A two-dimensional donor in a disc with a magnetic field: local-energy bounds

In effective atomic units, H = ½(−i∇ + A)² − 1/r acts in the 2D continuum region r < 12, with ψ = 0 at r = 12. The vector potential A_φ = 0.025r describes a uniform field B = 0.05. States go as e^(imφ). Bound E, the second level with m = −3, from both sides. Levels are counted within that sector.

Bounds, including intermediate ones, are rounded outwards (lower ones down, upper ones up). Gaps and shortfalls come from the printed numbers.

Here ½(m/r + A_φ)² = 4.5/r² − 0.075 + 0.0003125r². The terms −0.075 + 0.0003125r² are at least −0.075. Removing the wall at r = 12 lowers every level, to the Coulomb level n = 3 + 3/2 = 9/2, so E ≥ −1²/(2·4.5²) − 0.075 ≥ −0.09970. A share 0.35 of the kinetic energy holds −1/r above its level n = 7/2, −(2/49)/0.35. The other 0.65 sees the empty cavity, whose second level exceeds 0.3308, so E ≥ 0.65·0.3308 − (2/49)/0.35 − 0.075 ≥ 0.02340. The tangent 1/r ≤ (5/2)/r² + 1/10 turns the empty cavity's Bessel order 3 into 2. That function's second positive zero exceeds 8.417, so E ≥ 8.417²/288 − 1/10 − 0.075 ≥ 0.07099.

Put r = 12x and write the radial function as r³ f(x). On 0 < x < 1,
  Hf = [−25x f″ − 175f′ − (600 + 540x − 324x³)f]/(7200x).
The boundary condition is f(1) = 0. Any such f with one simple node and a bounded local energy e = Hf/f is the second eigenfunction of H − e, with eigenvalue 0, so E lies between the extremes of e. The node is put at x = 3/5. For e to stay finite, f needs f′(0) = −(24/7)f(0) (the cusp), f″(1) = −7f′(1) and f″(3/5) = −(35/3)f′(3/5).

The simplest choice is f = 567 − 1944x + 1449x² + 1542x³ − 2504x⁴ + 890x⁵ = (1 − x)(3 − 5x)(189 − 144x − 216x² + 178x³). Then e = (46770 − 18695x + 35538x² − 71388x³ − 34992x⁴ + 28836x⁵)/(680400 − 518400x − 777600x² + 640800x³), which is least at x = 1 and greatest near x = 0.73, so −0.553 ≤ E ≤ 0.149.

Degree 6 allows:
  f = (1 − x)(3 − 5x)(63 − 48x − 116x² + 154x³ − 50x⁴) = 189 − 648x + 351x² + 1150x³ − 1962x⁴ + 1170x⁵ − 250x⁶,
  f′ = −648 + 702x + 3450x² − 7848x³ + 5850x⁴ − 1500x⁵,
  f″ = 702 + 6900x − 23544x² + 23400x³ − 7500x⁴,
  7200x·Hf = 146340x − 636930x² + 1143696x³ − 1262502x⁴ + 921204x⁵ − 109200x⁶ − 500688x⁷ + 379080x⁸ − 81000x⁹,
  e = (8130 − 13705x + 13442x² − 11452x³ − 1764x⁴ + 8316x⁵ − 2700x⁶)/(75600 − 57600x − 139200x² + 184800x³ − 60000x⁴).
Expand both polynomials in x^j(1 − x)^(6 − j):
j | numerator | denominator | ratio
0 | 8130 | 75600 | 0.1075
1 | 35075 | 396000 | 0.0886
2 | 66867 | 706800 | 0.0946
3 | 67866 | 564000 | 0.1203
4 | 29432 | 217200 | 0.1355
5 | 4455 | 43200 | 0.1031
6 | 267 | 3600 | 0.0742
The denominators are positive, so f has no other zero and e is a weighted mean of the ratios. Rows 6 and 4, rounded outwards, prove 0.0741 ≤ E ≤ 0.1356. Subdivision sharpens that to 0.0741 ≤ E ≤ 0.1160, with e least at x = 1.

The next level in the sector is Δ ≈ 0.236 higher. Polynomials that share a numerical solution's node, near x = 0.5946, are fitted to flatten e about its energy. Checked exactly, they give:
degree | lower | upper | gap/Δ | seconds
7 | 0.095 | 0.115 | 0.085 | 0.01
9 | 0.10568 | 0.10630 | 0.0026 | 0.02
11 | 0.105964 | 0.105979 | 6.4e-5 | 0.02
13 | 0.10597115 | 0.10597134 | 8.1e-7 | 0.04

At E ≈ 0.10597 the eigenfunction's series begins 1 − 3.43x + 1.89x² + 4.94x³ − 5.10x⁴ − 3.27x⁵, and f/189 begins 1 − 3.43x + 1.86x² + 6.08x³ − 10.4x⁴ + 6.19x⁵. The printed f of degree 6 has ⟨r⟩ ≈ 6.870, against 6.912 for the eigenfunction (both uncertified). Its bounds are 0.18 Δ apart, while its mean energy is only 2.1e-4 Δ below E (from unrounded values). With the node held at 3/5, the fit of degree 13 gives only 0.099 ≤ E ≤ 0.114, a gap of 0.064 Δ. The comparison bounds fall short of the best upper bound by 0.87 Δ (free atom), 0.35 Δ (shared kinetic energy) and 0.15 Δ (inverse-square tangent).

Local-energy bounds on the lowest level at five values of m:
m | lower | upper
1 | −0.19376 | −0.19375
0 | −1.99989 | −1.99988
−1 | −0.24376 | −0.24375
−2 | −0.10862 | −0.10861
−3 | −0.05341 | −0.05340
So E lies above the lowest levels of m = 1, 0, −1, −2 and −3.